Delsarte–Yudin bounds for 108 particles on the sphere S³ with the softened repulsion 1/(r² + 0.4)²

N = 108 classical particles lie on the unit sphere in ℝ⁴, and r is the chord between two. The energy E sums 1/(r² + 0.4)² over all 5778 pairs, and E₀ is its minimum.

Bounds are rounded outwards (lower ones down, upper ones up). Gaps come from the printed bounds, and shares of the gap are rounded so that they add up.

With t = x·y = 1 − r²/2, a pair has f(t) = 1/(2.4 − 2t)². The zonal polynomials of S³ are P₁ = t, P₂ = (4t² − 1)/3, P₃ = 2t³ − t, P₄ = (16t⁴ − 12t² + 1)/5, P₅ = (16t⁵ − 16t³ + 3t)/3, P₆ = (64t⁶ − 80t⁴ + 24t² − 1)/7, … By the addition theorem, each structure factor S_k = 1 + (1/54) Σ_pairs P_k(t) is a sum of squares. For h = Σ c_k P_k,
E = 5832 c₀ − 54 h(1) + Σ_pairs (f − h) + 54 Σ_(k≥1) c_k S_k,
so E₀ ≥ 5832 c₀ − 54 h(1) if h ≤ f and c₁, c₂, … ≥ 0.

Where should h touch f? The uniform moments are ⟨t^j⟩ = 0, 1/4, 0, 1/8, 0, 5/64, 0, 7/128, 0, … If S₁ to S_m vanished, a particle's 107 partners would have Σ t^j = 108⟨t^j⟩ − 1 = −1, 26, −1, 25/2, −1, 119/16, −1, 157/32, −1, … up to j = m. Rule m, the Gauss or Radau quadrature for these sums, puts w partners at each root t of a polynomial. As f's derivatives are nonnegative, its Hermite interpolant there is an h ≤ f. Each has c_k ≥ 0, and proves E₀ ≥ 54 Σ w f. The last column is the rule's own 1 + Σ w P_(m+1)(t), which no real configuration can make negative. The table skips some m, and its entries are calculated from the unrounded t and w.
m | polynomial | t (w) | f(t) | lower bound | S_(m+1)
1 | 107t + 1 | −0.009 (107) | 0.1709 | 987 | −35
2 | (t + 1)(106t − 25) | −1 (21.23), 0.236 (85.77) | 0.05165, 0.2689 | 1304 | −38
3 | 103t² + 3t − 25 | −0.507 (52.93), 0.478 (54.07) | 0.08575, 0.4800 | 1646 | −20
4 | (t + 1)(150t² − 44t − 25) | −1 (7.51), −0.287 (59.06), 0.580 (40.43) | 0.05165, 0.1130, 0.6513 | 1803 | −21
5 | 94t³ + 6t² − 45t − 1 | −0.714 (26.15), −0.022 (52.83), 0.672 (28.02) | 0.06826, 0.1674, 0.8969 | 1931 | −13
7 | 312t⁴ + 40t³ − 219t² − 15t + 17 | −0.816 (14.15), −0.334 (37.39), 0.264 (38.5), 0.757 (16.97) | 0.06152, 0.1063, 0.2855, 1.275 | 2023.2 | −8.2
8 | (t + 1)(1360t⁴ − 304t³ − 816t² + 114t + 51) | −1 (1.82), −0.698 (20.61), −0.200 (37.04), 0.345 (33.1), 0.777 (14.43) | 0.05165, 0.06940, 0.1275, 0.3420, 1.397 | 2037.06 | −7.2
9 | 848t⁵ + 240t⁴ − 752t³ − 144t² + 123t + 9 | −0.876 (8.01), −0.537 (24.44), −0.070 (33.87), 0.410 (27.98), 0.790 (12.7) | 0.05799, 0.08284, 0.1551, 0.4006, 1.488 | 2043.62 | −3.1
10 | (t + 1)(1824t⁵ + 80t⁴ − 1520t³ − 48t² + 228t + 3) | −1 (0.92), −0.803 (11.45), −0.454 (25.01), −0.013 (31.53), 0.433 (25.89), 0.794 (12.2) | 0.05165, 0.06230, 0.09140, 0.1699, 0.4246, 1.514 | 2044.93 | 1.1
At m = 11, 272t⁶ + 336t⁵ − 200t⁴ − 280t³ + 18t² + 42t + 1 has a root outside (−1, 1). Rule 10 has S₁₂ = 11, S₁₃ = −1.3, S₁₄ = −3.9, S₁₅ = 0.54, S₁₆ = 1.6.

For an explicit h of degree 5, round the nodes to −0.7, −0.7, 0, 0, 0.7, 0.7 (doubled where h is tangent). Calculated unrounded and shown to 5 decimals, f's divided differences are
order 0: 0.06925, 0.06925, 0.17361, 0.17361, 1, 1
order 1: 0.0729, 0.14908, 0.28935, 1.18056, 4
order 2: 0.10884, 0.20038, 1.27315, 4.02778
order 3: 0.13078, 0.76626, 3.93519
order 4: 0.45392, 2.26352
order 5: 1.29257
h = 0.06925 + 0.0729(t + 0.7) + 0.10884(t + 0.7)² + 0.13078(t + 0.7)²t + 0.45392(t + 0.7)²t² + 1.29257(t + 0.7)²t²(t − 0.7)
= 0.17361 + 0.28935t + 0.07099t² + 0.1329t³ + 1.35872t⁴ + 1.29257t⁵
= 0.3612 + 0.75973 P₁ + 0.81752 P₂ + 0.71274 P₃ + 0.4246 P₄ + 0.24236 P₅.
Here f − h = (t + 0.7)²t²(t − 0.7)² f⁽⁶⁾(ξ)/720 ≥ 0, h(1) = 3.31815 and E₀ ≥ 1927.

Rule 10 violates S₁₃ ≥ 0. Linear programs go further, with h ≤ f proved in interval arithmetic.
degree | k > 10 held at S_k ≈ 0 | nearest shells t (w) with w ≥ 0.01, uncertified | lower bound | next S_k ≤ −0.002 (k ≤ 30) | seconds
13 | 13 | −0.01 (31.35), 0.433 (25.81), 0.794 (12.18) | 2044.96 | S₁₄ = −5.0 | 0.05
14 | 13, 14 | 0.029 (27.02), 0.441 (24.85), 0.795 (12.06) | 2045.16 | S₁₅ = −3.6 | 0.06
15 | 13, 14, 15 | 0.095 (19.48), 0.45 (23.55), 0.795 (11.95) | 2045.32 | S₁₆ = −4.0 | 0.05
16 | 13, 14, 15, 16 | 0.193 (13.62), 0.463 (21.25), 0.796 (11.82) | 2045.48 | S₁₇ = −2.8 | 0.06
30 | 13, 14, 15, 16, 17, 18, 21, 22, 25, 26, 27, 28 | 0.287 (12.82), 0.482 (17.54), 0.797 (11.69) | 2045.60 | – | 0.1

The best of 1000 numerical descents has, numerically, 4 kinds of site (27 + 27 + 27 + 27), with t from −0.94 to 0.842. Its verified energy gives 2045.60 ≤ E₀ ≤ 2046.68. Random positions average 2337.4, so the correlation energy (the amount that the upper bound saves) is 290.7. Relative to the correlation energy, the gap is 365% at degree 1, 255% at 2, 138% at 3, 84% at 4, 40% at 5, 8.1% at 7, 3.3% at 8, 1.1% at 9, 0.60% at 10, 0.59% at 13, 0.52% at 14, 0.47% at 15, 0.41% at 16 and 0.37% at 30.

Of the remaining gap of 1.08, Σ (f − h) supplies 48.7% (all shares are uncertified, and from unrounded values). Here the trial's pairs are assigned to the relaxed optimum's nearest shell in t, for the first 7 of 12:
r | partners, relaxed | partners, trial | share of gap
0.637 | 11.7 | 12 | 46.3%
1.018 | 17.5 | 18 | 2.0%
1.194 | 12.8 | 13.5 | 0.4%
1.428 | 21.6 | 15.5 | under 0.1%
1.509 | 5.87 | 13 | under 0.1%
1.634 | 10.4 | 9 | under 0.1%
1.747 | 13.8 | 9.5 | under 0.1%
The S_k supply 51.3%, with 4.2% from those that the next table leaves out. Forbidding P_k at degree 30 adds the last column to the relative gap. A 0 means zero within the solvers' tolerance.
k | c_k | relaxed S_k | trial S_k | share of gap | loss
1 | 0.843 | 0 | 0 | 0% | 537%
2 | 0.996 | 0 | 5.7×10⁻⁵ | 0.3% | 324%
8 | 0.0942 | 0 | 0.00026 | 0.1% | 6.9%
9 | 0.0372 | 0 | 0.19 | 34.8% | 2.2%
10 | 0.00936 | 0 | 7.1×10⁻⁵ | under 0.1% | 0.15%
11 | 0 | 3.6 | 4.3 | 0% | 0
12 | 0 | 5.4 | 3.7 | 0% | 0
13 | 0.00274 | 0 | 0.71 | 9.8% | 0.077%
18 | 0.000390 | 0 | 1.1 | 2.1% | 0.0041%

No slack term can exceed the gap, so a ground state has every r ≥ 0.07 (by interval bounds on the last f − h; the trial's least is 0.562) and S₁ ≤ 1.08/(54c₁) ≤ 0.024, or |Σx| ≤ 1.7.